Glauber dynamics of the Ising model with mixed couplings on the tetragonal lattice

Every site of the tetragonal lattice (each site has 4 in-plane bonds and 2 interlayer bonds) has a spin + or −. A configuration's weight has a factor 3/4 per in-plane bond with equal spins and 5/4 per interlayer bond with equal spins. At rate 1 each site is redrawn given the rest. Bound the generator's least nonzero decay rate Δ, for all large periodic systems whose sides are multiples of 6 cells.

All bounds and ranges are rounded outwards (lower limits down, upper ones up). The percentage width comes from the printed bounds.

Dobrushin's bound. A one-site difference between two coupled copies heals at rate 1. It spreads to a neighbour no faster than its influence, the total variation by which it changes that neighbour's law. So Δ ≥ 1 − Σ influence. Throughout, outside neighbours are treated as independent, even if shared or adjacent, which only adds cases. A site's law, as one neighbour (the partner) changes, with one row for each value of its odds:
other neighbours | odds +:− without the partner | P(+) if the partner is +, − | influence (decimals rounded up)
in-plane bond (largest only):
in-plane +++, interlayer ++ | 675:1024 | 2025/6121, 225/481 | 0.1370
in-plane ++−, interlayer ++ | 75:64 | 225/481, 25/41 | 0.1420
in-plane ++−, interlayer +− | 3:4 | 9/25, 1/2 | 7/50
in-plane ++−, interlayer −− | 12:25 | 9/34, 16/41 | 175/1394
in-plane +−−, interlayer ++ | 25:12 | 25/41, 25/34 | 175/1394
in-plane +−−, interlayer +− | 4:3 | 1/2, 16/25 | 7/50
in-plane +−−, interlayer −− | 64:75 | 16/41, 256/481 | 0.1420
in-plane −−−, interlayer −− | 1024:675 | 256/481, 4096/6121 | 0.1370
interlayer bond (largest only):
in-plane ++++, interlayer + | 405:1024 | 2025/6121, 81/337 | 0.0905
in-plane +++−, interlayer + | 45:64 | 225/481, 9/25 | 0.1078
in-plane +++−, interlayer − | 9:20 | 9/25, 9/34 | 81/850
in-plane ++−−, interlayer + | 5:4 | 25/41, 1/2 | 9/82
in-plane ++−−, interlayer − | 4:5 | 1/2, 16/41 | 9/82
in-plane +−−−, interlayer + | 20:9 | 25/34, 16/25 | 81/850
in-plane +−−−, interlayer − | 64:45 | 16/25, 256/481 | 0.1078
in-plane −−−−, interlayer − | 1024:405 | 256/337, 4096/6121 | 0.0905
With the largest influences rounded up, 1 − (4·0.142 + 2·9/82) gives Δ ≥ 0.212.

Pairs. Minus the generator is a sum H of projectors hₓ = 1 − (conditional average over site x), which commute unless adjacent, so H² ≥ H + Σ{h,h′} over bonds. Also {h,h′} ≥ −c(h + h′), with c the two sites' maximal correlation given the rest. The largest distinct values:
bond | their odds without each other | joint weights | c²
in-plane | 75:64, 75:64 | [[5625,6400], [6400,4096]] | 0.02016
interlayer | 5:4, 5:4 | [[25,16], [16,16]] | 144²/(41·32·41·32) = 81/6724
So the largest c on each bond equals the largest influence, and this gains nothing on Dobrushin.

The coefficient of h may depend on the other sites, which h leaves alone. An exact check shows {h,h′} + ah + a′h′ ≥ 0 with these a, listed by the site's odds without its partner, for partner +, −:
interlayer bond: 405:1024 → 0.089, 0.096; 1024:405 → 0.096, 0.089; 81:320 → 0.068, 0.094; 320:81 → 0.094, 0.068; 45:64 → 0.105, 0.113; 64:45 → 0.113, 0.105; 9:20 → 0.092, 0.104; 20:9 → 0.104, 0.092; 5:4 → 0.115, 0.106; 4:5 → 0.106, 0.115
in-plane bond: 675:1024 → 0.144, 0.133; 1024:675 → 0.133, 0.144; 27:64 → 0.148, 0.11; 27:100 → 0.142, 0.086; 75:64 → 0.137, 0.149; 64:75 → 0.149, 0.137; 100:27 → 0.086, 0.142; 64:27 → 0.11, 0.148; 3:4 → 0.147, 0.136; 12:25 → 0.154, 0.114; 25:12 → 0.114, 0.154; 4:3 → 0.136, 0.147
Over its bonds, a site's a add up, for example, to 2·0.105 + 0.133 + 3·0.137 = 0.754 amid in-plane +++−, interlayer ++; 0.113 + 0.092 + 0.11 + 3·0.147 = 0.756 amid in-plane +++−, interlayer +−; 2·0.115 + 2·0.149 + 2·0.114 = 0.756 amid in-plane ++−−, interlayer ++; 0.106 + 0.106 + 2·0.136 + 2·0.136 = 0.756 amid in-plane ++−−, interlayer +−; 2·0.115 + 2·0.149 + 2·0.114 = 0.756 amid in-plane ++−−, interlayer −−; 0.113 + 0.092 + 0.11 + 3·0.147 = 0.756 amid in-plane +−−−, interlayer +−; 2·0.105 + 0.133 + 3·0.137 = 0.754 amid in-plane +−−−, interlayer −−. The largest possible sum is 0.756, so Δ ≥ 0.244.

Clusters. A semidefinite program shares the products in H² among the bonds and the connected sets of k sites, so that each set's Σb{h,h′} + Σah is ≥ 0 for every boundary. Then Δ ≥ 1 − Σa, summed over the sets that contain a site.
k | shapes | boundary cases | Δ ≥ (each a constant) | Δ ≥ (each a depends on the neighbours) | unknowns in the latter | seconds
2 | 2 | 133 | 0.212 | 0.247 | 44 | 0.05
3 | 3 | 2070 | 0.217 | 0.256 | 213 | 3
Without the positive products of non-neighbours, k = 3 gives 0.254.

Upper bound. Δ ≤ ⟨H²⟩/⟨H⟩ for any test function. Take Σεₓuₓ, with u = 1, −1 on +, − and ε changing sign across in-plane bonds only. With dₓ = hₓuₓ, the ratio is 1 + 2Σ_bonds Re(ε*ε′)⟨dd′⟩/Σ_sites |ε|²⟨d²⟩. Each average lies between its extremes over all boundary conditions of a surrounding patch:
patch | ⟨d²⟩ | ⟨dd′⟩ in-plane | ⟨dd′⟩ interlayer | Δ ≤
12 sites (0.03 s) | 0.796 to 0.921 | 0.095 to 0.124 | −0.0957 to −0.0724 | 0.431
14 sites (0.03 s) | 0.808 to 0.916 | 0.097 to 0.124 | −0.0954 to −0.0739 | 0.416
20 sites (1 s) | 0.838 to 0.905 | 0.101 to 0.122 | −0.0938 to −0.0779 | 0.382
Per cell, the last is 1 + (−4·0.101 − 2·0.0779)/(0.905). So 0.256 ≤ Δ ≤ 0.382, a width of 33% of the upper bound.